The one-dimensional exponential model of [He–H–He]⁺

Four electrons on a continuous line repel by w(r) = exp(−r/3), in atomic units. Fixed nuclei of charges 2, 1 and 2 at x = −2.25, 0.75 and 2.25 attract each with v(x) = −2 exp(−|x + 2.25|/3) − exp(−|x − 0.75|/3) − 2 exp(−|x − 2.25|/3). E is the lowest singlet, and E′ the lowest triplet. Nuclear repulsion is not included.

Bounds, including those on v, orbital energies and Onsager's cost, are rounded outwards (lower ones down, upper ones up). Gaps and the percentage recovered come from the printed numbers.

Cutting the line at ±12 with Neumann conditions can only lower E, and v ≥ −0.119 outside. With one, two, three or four electrons out there, their repulsion dropped and the rest bounded as below, the energy is at least −6.346 − 0.119 = −6.465, −4.806 − 2 × 0.119 = −5.044, −2.706 − 3 × 0.119 = −3.063 or −4 × 0.119 = −0.476. So a lower bound for |x| < 12 holds on the whole line, up to −6.465.

At the nuclei, v(−2.25) = −2 − exp(−1) − 2 exp(−1.5) = −2.814, v(0.75) = −2 exp(−1) − 1 − 2 exp(−0.5) = −2.949 and v(2.25) = −2 exp(−1.5) − exp(−0.5) − 2 = −3.053. Inside the cuts, orbitals 1 to 5 have energies of at least −2.706, −2.377, −2.001, −1.536, −1.182. Dropping w gives E ≥ −2 × 2.706 − 2 × 2.377 = −10.166.

Onsager: w is positive definite, so the four electrons with countercharges 1.3, 1 and 1.2 at −2.25, 0.75 and 2.25 have energy ≥ 0, self-terms included. In place of their repulsion, v becomes −0.7 exp(−|x + 2.25|/3) − 0.8 exp(−|x − 2.25|/3), at a cost of ½(4 + 1.3² + 1² + 1.2²)w(0) + 1.2w(1.5) + 1.3w(3) + 1.56w(4.5) ≤ 5.620. The new levels inside the cuts give E ≥ −2 × 0.725 − 2 × 0.588 − 5.620 = −8.246, recovering 68% of w's effect (about 2.81).

A preliminary trial state gives E ≤ −7.35. Bazley's inequality w ≥ P[P(w + c)⁻¹P]⁻¹P − c holds for any projection P and shift c > 0. If P keeps the orbital products with energy under the cutoff −7.35 + 6c, all others stay at or above −7.35, and a finite matrix gives the bound. Projected singly, the pairs in the orbitals (1,1,2,2), even or odd under exchange, would trade means for harmonic means:
pair | number | ⟨w⟩ | 1/⟨1/(w + 0.1)⟩ − 0.1
(1,1) even | 1 | 0.686 | 0.627
(1,2) odd | 3 | 0.494 − 0.092 ≈ 0.402 | 0.358
(1,2) even | 1 | 0.494 + 0.092 ≈ 0.586 | 0.496
(2,2) even | 1 | 0.581 | 0.461
First order is about −10.166 + 0.686 + 3 × 0.402 + 0.586 + 0.581 ≈ −7.107. The cutoff −6.75 keeps 143 singlets and gives −7.362. The best trial state's main configurations in the first eight orbitals have these uncertified weights.
orbitals | energy | in that matrix's lowest state | in the best trial state
(1,1,2,2) | −2 × 2.706 − 2 × 2.377 = −10.166 | 0.7149 | 0.7140
(1,2,2,3) | −2.706 − 2 × 2.377 − 2.001 = −9.461 | 0.1186 | 0.1176
(1,1,2,4) | −2 × 2.706 − 2.377 − 1.536 = −9.325 | 0.0819 | 0.0825
(1,1,2,3) | −2 × 2.706 − 2.377 − 2.001 = −9.790 | 0.0506 | 0.0501
(1,2,2,5) | −2.706 − 2 × 2.377 − 1.182 = −8.642 | 0.0064 | 0.0066
(1,2,3,4) | −2.706 − 2.377 − 2.001 − 1.536 = −8.620 | 0.0049 | 0.0049
(1,2,3,3) | −2.706 − 2.377 − 2 × 2.001 = −9.085 | 0.0047 | 0.0047
all others | – | 0.0180 | 0.0196

Rayleigh–Ritz with walls at ±12 gives upper bounds, and gaps are relative to w's effect, 2.81.
c | cutoff | Neumann states | lower | upper | gap | time
0.1 | −6.75 | 143 | −7.3617 | −7.3559 | 0.21% | 80 ms
0.3 | −5.55 | 455 | −7.3590 | −7.3564 | 0.093% | 0.21 s
0.5 | −4.35 | 1171 | −7.3581 | −7.3565 | 0.057% | 1.1 s
With fewer states, Neumann cuts at ±4 give −7.522 inside but only −8.246 outside, and walls there give −7.162. Neumann cuts at ±6 give −7.363 inside and −7.221 outside, and walls there give −7.353. Altogether −7.3581 ≤ E ≤ −7.3565.

The same method encloses the other state.
state | bound without w (inside the cuts) | main orbitals and weight | lower | upper | minus E
lowest triplet | −9.790 | (1,1,2,3), 73% | −7.0553 | −7.0532 | [0.3012, 0.3049]

Moving the three nuclei gives:
spacings | nuclear repulsion | that plus E | E′ − E
2, 0.5 | 2w(0.5) + 2w(2) + 4w(2.5) = 4.4582 | [−4.0810, −4.0778] | [0.3904, 0.3963]
2.5, 1 | 2w(1) + 2w(2.5) + 4w(3.5) = 3.5479 | [−4.3884, −4.3856] | [0.3538, 0.3591]
3, 1.5 | 2w(1.5) + 2w(3) + 4w(4.5) = 2.84134 | [−4.5168, −4.5151] | [0.3012, 0.3049]
3.5, 2 | 2w(2) + 2w(3.5) + 4w(5.5) = 2.2892 | [−4.5613, −4.5587] | [0.2546, 0.2599]
4.5, 3 | 2w(3) + 2w(4.5) + 4w(7.5) = 1.5104 | [−4.5515, −4.5477] | [0.1941, 0.2014]
So along this path the total has a local minimum between (3, 1.5) and (4.5, 3).